A particle in a polyiamond of 16 triangles

·· ·· ▲A ▼B ▲C ·· ·· ··
▼D ▲E ▼F ▲G ▼H ▲I ▼J ▲K
▲L ▼M ▲N ▼O ·· ▼P ·· ··

These equilateral triangles of side 1 are joined along their common edges. Bound the lowest eigenvalue λ₁ of the continuum −∇² with hard walls. Which corners limit the accuracy?

Bounds are rounded outwards (lower ones down, upper ones up), and the tabulated levels μ are rounded down. Gaps come from the printed bounds.

The area is 4√3, so Faber–Krahn gives λ₁ ≥ 2.622. Along the three lattice directions, chord lengths ℓ are at most (4, 3, 3) in H; (4, 3, 2) in E, F, G and I; (3, 3, 2) in B and C. Each chord costs at least π²/ℓ², |∇ψ|² is 2/3 of the three squared derivatives' sum, and no triangle, listed or not, has a smaller Σ1/ℓ² than the first, so λ₁ ≥ (2π²/3)(1/16 + 1/9 + 1/9) ≥ 1.873.

Crouzeix–Raviart functions are linear on each triangle and match only at edge midpoints. Their lowest level μ obeys μu = 16u − 4s, where s sums u over the other edges of an edge's two triangles. By Collatz–Wielandt, the largest s/u for any positive u on the 17 inner edges bounds μ from below:

edge | u | s | s/u ≤
AB | 28 | 64 + 26 = 90 | 3.215
AF | 64 | 28 + 84 + 94 = 206 | 3.219
BC | 26 | 28 + 55 = 83 | 3.193
CH | 55 | 26 + 87 + 64 = 177 | 3.219
DE | 46 | 84 + 64 = 148 | 3.218
EF | 84 | 64 + 46 + 64 + 94 = 268 | 3.191
EM | 64 | 46 + 84 + 33 + 41 = 204 | 3.188
FG | 94 | 64 + 84 + 87 + 67 = 302 | 3.213
GH | 87 | 55 + 94 + 67 + 64 = 280 | 3.219
GO | 67 | 94 + 87 + 34 = 215 | 3.209
HI | 64 | 55 + 87 + 33 + 31 = 206 | 3.219
IJ | 33 | 64 + 31 + 11 = 106 | 3.213
IP | 31 | 64 + 33 = 97 | 3.130
JK | 11 | 33 | 3.000
LM | 33 | 64 + 41 = 105 | 3.182
MN | 41 | 64 + 33 + 34 = 131 | 3.196
NO | 34 | 67 + 41 = 108 | 3.177

So μ ≥ 16 − 4×103/32 = 25/8, from AF and HI. Liu's bound 1/λ₁ ≤ 1/μ + (0.1893h)² allows for what such functions miss on triangles of side h. With h = 1 it gives λ₁ ≥ 2.810. From above, take a continuous piecewise linear ψ with these values on the lattice with h = 1/2, where dots lie on the wall:

             ·   ·   ·
           ·   8   8   ·
 ·   ·   ·  13  16  10   ·   ·   ·
   ·   6  15  20  15   6   2   0   ·
     ·  12  17  14   ·   2   ·   ·   ·
   ·   5   9   9   ·   ·   ·
 ·   ·   ·   ·   ·       ·

With Σψ² = 2399 and Σψψ′ = 5410 over neighbouring pairs, λ₁ ≤ 32(7197 − 5410)/(7197 + 5410) ≤ 4.536. On finer meshes, the same two methods give:

h | edges | μ | lower | upper | gap/upper | time
1/2 | 82 | 3.711 | 3.591 | 4.524 | 21% | 10 ms
1/4 | 356 | 3.904 | 3.870 | 4.177 | 7.3% | 20 ms
1/8 | 1480 | 3.975 | 3.966 | 4.072 | 2.6% | 40 ms
1/16 | 6032 | 4.0018 | 3.999 | 4.038 | 0.97% | 0.3 s (also bounding λ₂ to λ₅)

The finest mesh also proves λ₂ ≥ ρ = 7.46. For a normalized trial state u of energy Λ < ρ and a field σ with div σ = −Λu, let η² = ∫|σ − ∇u|². Lehmann–Goerisch gives 1/λ₁ ≤ 1/Λ + ρη²/(Λ²(ρ − Λ)).

degree | triangles | η² | lower | upper Λ | gap/upper | time
2 | 64 | 0.065 | 3.92 | 4.066 | 3.6% | 10 ms
4 | 64 | 0.015 | 3.995 | 4.028 | 0.82% | 20 ms
2 | 164, graded | 0.012 | 4.003 | 4.029 | 0.65% | 20 ms
4 | 264, graded | 7.3×10⁻⁵ | 4.01821 | 4.01837 | 0.0040% | 50 ms

At a corner of angle θ, ψ grows as r to the power 180°/θ. With degree 4 and no grading, the small triangles that touch singular corners hold these shares of η²:

corner shared by | angle | exponent | share
GHIOP | 300° | 3/5 | 72.0%
ADEF | 240° | 3/4 | 14.9%
DELM | 240° | 3/4 | 6.9%
CHIJ | 240° | 3/4 | 5.2%
IJKP | 240° | 3/4 | 0.5%
NO | 120° | 3/2 | 0.1%
AB | 120° | 3/2 | 0.1%
the other two together | – | – | 0.1%

The rest of the mesh holds 0.2%.